Ising star of four spins with a uniform cavity mode

With Pauli matrices X, Y, Z, and no cut-off on the quanta, whose energy is the unit,
H = h + a†a + gV(a + a†), g = 0.2,
h = X₁ + X₂ + X₃ + X₄ + Z₁Z₂ + Z₁Z₃ + Z₁Z₄,
V = Z₁ + Z₂ + Z₃ + Z₄.
Enclose the lowest energy E.

Bounds are rounded outwards (lower ones down, upper ones up). Gaps come from the printed numbers.

h has the lowest level −4.7747. With |A|² = A†A, dropping |a + gV|² leaves h − 0.04V² ≥ −4.893, where
V² = 4 + 2(Z₁Z₂ + Z₁Z₃ + Z₁Z₄ + Z₂Z₃ + Z₂Z₄ + Z₃Z₄).
The bound ignores the commutators
C = [h, V] = −2i(Y₁ + Y₂ + Y₃ + Y₄),
D = [V, C] = −4(X₁ + X₂ + X₃ + X₄),
C†C = 16 + 8(Y₁Y₂ + Y₁Y₃ + Y₁Y₄ + Y₂Y₃ + Y₂Y₄ + Y₃Y₄).

Eigenstates have ⟨[H, Va]⟩ = ⟨(C − V)a − gV²⟩ = 0. Adding cg times this and its adjoint turns the square into |a + g(1 − c)V − gcC|², and leaves h − g²[(1 + c²)V² − c(1 − c)D + c²C†C]. Its lowest level, a lower bound on E for any c, is at least −4.871 at c = 0.05, −4.857 at 0.1, −4.850 at 0.15, −4.850 at 0.2 and −4.858 at 0.25 (near the best of eleven values tried, 10 ms in all). For c = 0.15 the operator is
h − 0.0409V² + 0.0051D − 0.0009C†C = −0.178 + 0.9796(X₁ + X₂ + X₃ + X₄) − 0.0072(Y₁Y₂ + Y₁Y₃ + Y₁Y₄ + Y₂Y₃ + Y₂Y₄ + Y₃Y₄) + 0.9182(Z₁Z₂ + Z₁Z₃ + Z₁Z₄) − 0.0818(Z₂Z₃ + Z₂Z₄ + Z₃Z₄).

The adiabatic bound works with the coordinate q = (a + a†)/2 instead. The zero-point energy of an oscillator of frequency κ gives a†a ≥ (1 − κ²)q² − (1 − κ)/2, and what is left can be minimized at each q. The lowest level of h + 0.4qV is concave in q, so it lies above its chords, and its slope is at most 1.6 in size. At q = 0, ±0.2, …, ±1 it is at least −4.775, −4.792, −4.838, −4.907, −4.994, −5.093. With κ = 0.7 the worst piece is −4.775 − 0.085q + 0.51q² − 0.15, at q ≈ 0.083, so E ≥ −4.929. A finer and wider grid gives −4.879 at κ = 0.82, and a coherent state at q = 0 gives E ≤ −4.774.

Ritz gives −4.8211 with 1 quantum, −4.82400 with 2 and −4.8241460 with 4. From below, E ≥ x if every 16×16 pivot Fₙ = h + n − x − (n + 1)g²VFₙ₊₁⁻¹V is positive, where a completed square shows Fₙ ≥ n/2 for large n. With that and Ritz at 15 quanta, E is in [−4.8241463, −4.8241462] (40 ms). Relative to the shift from h's level (≈ 0.0494) the gaps are 139% (square), 52% (commutator) and 111% (adiabatic).

uncertified means | h | V² | D | C†C
lowest level at c = 0 | −4.77 | 3.01 | 12.81 | 21.17
at c = 0.15 | −4.77 | 3.00 | 12.68 | 21.27
Ritz state, with ⟨a†a⟩ ≈ 0.028 | −4.75 | 2.97 | 12.57 | 21.78

As g varies, with the lower bounds on the left:
g | square | commutator (c) | adiabatic (κ) | E | coherent state
0.05 | −4.782 | −4.780 (0.15) | −4.783 (0.985) | [−4.778, −4.777] | −4.774
0.1 | −4.804 | −4.793 (0.15) | −4.801 (0.95) | [−4.787, −4.786] | −4.774
0.15 | −4.841 | −4.817 (0.15) | −4.836 (0.88) | [−4.802, −4.801] | −4.774
0.2 | −4.893 | −4.850 (0.15) | −4.879 (0.82) | [−4.825, −4.824] | −4.774
0.3 | −5.048 | −4.950 (0.15) | −5.011 (0.65) | [−4.894, −4.893] | −4.774
0.4 | −5.280 | −5.107 (0.15) | −5.203 (0.45) | [−5.009, −5.008] | −4.842